Ground-state bootstrap of a double well coupled to three harmonic modes

On the whole of ℝ⁴, with ħ = 1, H = 0.5p_x² + 0.5p_y² + 0.5p_z² + p_w² + V and
  V = (x² − 1)² + 0.5(y − x²)² + 0.25(z − x²/4)² + 0.5(w − x²/2)².
Bound the ground energy E₀ on both sides.

Bounds, including derived ones, are rounded outwards (lower ones down, upper ones up). Widths, growth factors and percentages come from the printed numbers, and keep two significant digits.

Expanded, V = 1.640625x⁴ − x²y − 0.125x²z − 0.5x²w − 2x² + 0.5y² + 0.25z² + 0.5w² + 1. The ground state is invariant under x → −x. The partial derivatives of V are
  V_x = 6.5625x³ − 2xy − 0.25xz − xw − 4x
  V_y = −x² + y
  V_z = −0.125x² + 0.5z
  V_w = −0.5x² + w
Stationarity, ⟨[H, O]⟩ = 0, gives
  O = xp_x: ⟨p_x²⟩ = (105⟨x⁴⟩ − 32⟨x²y⟩ − 4⟨x²z⟩ − 16⟨x²w⟩ − 64⟨x²⟩)/16
  O = yp_y: ⟨p_y²⟩ = −⟨x²y⟩ + ⟨y²⟩
  O = zp_z: ⟨p_z²⟩ = −0.125⟨x²z⟩ + 0.5⟨z²⟩
  O = wp_w: ⟨p_w²⟩ = −0.25⟨x²w⟩ + 0.5⟨w²⟩
  O = p_y: −⟨x²⟩ + ⟨y⟩ = 0
  O = p_z: −0.125⟨x²⟩ + 0.5⟨z⟩ = 0
So E₀ = ⟨ε⟩, with ε = 4.921875x⁴ − 2.5x²y − 0.3125x²z − 1.25x²w − 4x² + y² + 0.5z² + w² + 1.

Every state has ⟨O†O⟩ ≥ 0, and the ground state also has ⟨O†[H, O]⟩ ≥ 0, as O cannot lower its energy. For O = ∂_x + W, with a polynomial W, these are ⟨P⟩ ≥ 0 and ⟨N⟩ ≥ 0, where
  P = xV_x + W² − W_x, N = ½V_xx − 2WV_x + 0.5W_x² + 0.5W_y² + 0.5W_z² + W_w², and likewise in the other variables, with their own ⟨p²⟩ from above as the first term of P.

From below:
  O = ∂_x + 0.5x: P₁ = 6.5625x⁴ − 2x²y − 0.25x²z − x²w − 3.75x² − 0.5
  O = ∂_y + y − x²: P₂ = x⁴ − 3x²y + 2y² − 1
  O = ∂_z + 0.7z − 0.2x²: P₃ = 0.04x⁴ − 0.405x²z + 0.99z² − 0.7
  O = ∂_w + 0.7w − 0.4x²: P₄ = 0.16x⁴ − 0.81x²w + 0.99w² − 0.7
  ε − 0.5P₁ − 0.5P₂ − 0.5P₃ − P₄ = 0.960625x⁴ + 0.015x²z + 0.06x²w − 2.125x² + 0.005z² + 0.01w² + 2.8
This equals 1.45 + vᵀGv, where the positive pivots of G's Gaussian elimination show that it is a sum of squares:
  v = (w, z, x², 1), G = [0.01, 0, 0.03, 0; 0, 0.005, 0.0075, 0; 0.03, 0.0075, 0.960625, −1.0625; 0, 0, −1.0625, 1.35], pivots ≈ 0.010, 0.0050, 0.86, 0.036
Hence E₀ ≥ 1.45.

From above:
  O = ∂_x + 3.21x: N₅ = −42.13125x⁴ + 12.84x²y + 1.605x²z + 6.42x²w + 35.52375x² − y − 0.125z − 0.5w + 3.15205
  O = ∂_y + y: N₆ = 2x²y − 2y² + 1
  O = ∂_z + 0.707z: N₇ = 0.17675x²z − 0.707z² + 0.4999245
  O = ∂_w + 0.707w: N₈ = 0.707x²w − 1.414w² + 0.999849
  −ε − 0.117N₅ − 0.502N₆ − 0.711N₇ − 0.709N₈ − 0.118V_y − 0.03V_z − 0.059V_w = 0.00748125x⁴ − 0.00628x²y − 0.00095425x²z − 0.002403x²w − 0.00502875x² + 0.004y² + 0.002677z² + 0.002526w² − 0.001y − 0.000375z − 0.0005w − 2.9351291105
This equals −2.95 + vᵀGv:
  v = (w, z, y, x², 1), G = [0.002526, 0, 0, −0.0012015, −0.00025; 0, 0.002677, 0, −0.000477125, −0.0001875; 0, 0, 0.004, −0.00314, −0.0005; −0.0012015, −0.000477125, −0.00314, 0.00748125, −0.002514375; −0.00025, −0.0001875, −0.0005, −0.002514375, 0.0148708895], pivots ≈ 0.0025, 0.0027, 0.0040, 0.0044, 0.013
Hence E₀ ≤ 2.95.

Give weight 1 to x and weight 2 to y, z, w and each momentum. Both conditions, for all O up to a total weight, and stationarity, for products of two such O, form a semidefinite program in the moments. Its least and greatest ⟨H⟩ bound E₀, and its duals are checked exactly. The width between the bounds is relative to the zero-point energy, E₀ − min V ≈ 2.59.

constraints | free moments | lower | upper | width | seconds
⟨V⟩ with position moments only | 14 | 0 | none | — | 0.02
weight 2, without ⟨O†[H, O]⟩ ≥ 0 | 8 | 1.68 | none | — | 0.03
weight 2 (10 operators) | 8 | 1.68 | 2.93 | 0.48 | 0.07
weight 3 (18 operators) | 24 | 2.557 | 2.84 | 0.11 | 0.1
weight 4 (54 operators) | 62 | 2.589013 | 2.58959 | 2.2×10⁻⁴ | 3
weight 5 (90 operators) | 172 | 2.58905512 | 2.58905654 | 5.5×10⁻⁷ | 13

Trial states give E₀ ≤ 2.634 (Hartree product) and E₀ ≤ 2.58905581 (26 oscillator states a variable). The bootstrap's upper bound passes the first at weight 4.

With constraints left out at weight 4, each bound's distance from the opposite end of the best interval, [2.58905512, 2.58905581], grows by the factor in brackets:

restriction | lower | upper
momenta appear in no product | 2.539 (×1200) | 2.93 (×640)
no product of two momenta | 2.5853 (×88) | 2.633 (×82)
⟨O†[H, O]⟩ ≥ 0 only to weight 3, stationarity kept | 2.5821 (×160) | 2.84 (×470)
⟨O†O⟩ only to weight 3 | 2.5865 (×60) | 2.604 (×28)
no O of weight 4 acts on w | 2.58877 (×6.7) | 2.5944 (×10)

The same constraints bound other means. The further columns are uncertified.

mean of | certified at weight 4 | a loose optimum at weight 2, without ⟨O†[H, O]⟩ ≥ 0 | Hartree product state
y | [0.49119, 0.49144] | 1.06 | 0.46
z | [0.12279, 0.12286] | 0.26 | 0.11
w | [0.24559, 0.24572] | 0.53 | 0.23
x² | [0.49119, 0.49144] | 1.06 | 0.46
y² | [0.79023, 0.79051] | 1.62 | 0.71
z² | [0.72444, 0.72447] | 0.78 | 0.72
w² | [0.78370, 0.78378] | 0.99 | 0.76
x²y² | [0.48162, 0.48204] | not fixed | 0.33
zw | [0.03594, 0.03599] | 0.14 | 0.026

The covariance of x² and y² is in [0.09313, 0.09389], so they are correlated. The variance of z is at least 0.709, so the dipole sum rule makes its polarizability at least 4 × 0.709² ≥ 2.010. A Gaussian with variances 0.35, 0.5, 0.71 and 0.71, centred at (0, 0.35, 0.09, 0.18), gives E₀ ≤ 2.743, above the best upper bound by 5.9% of the zero-point energy.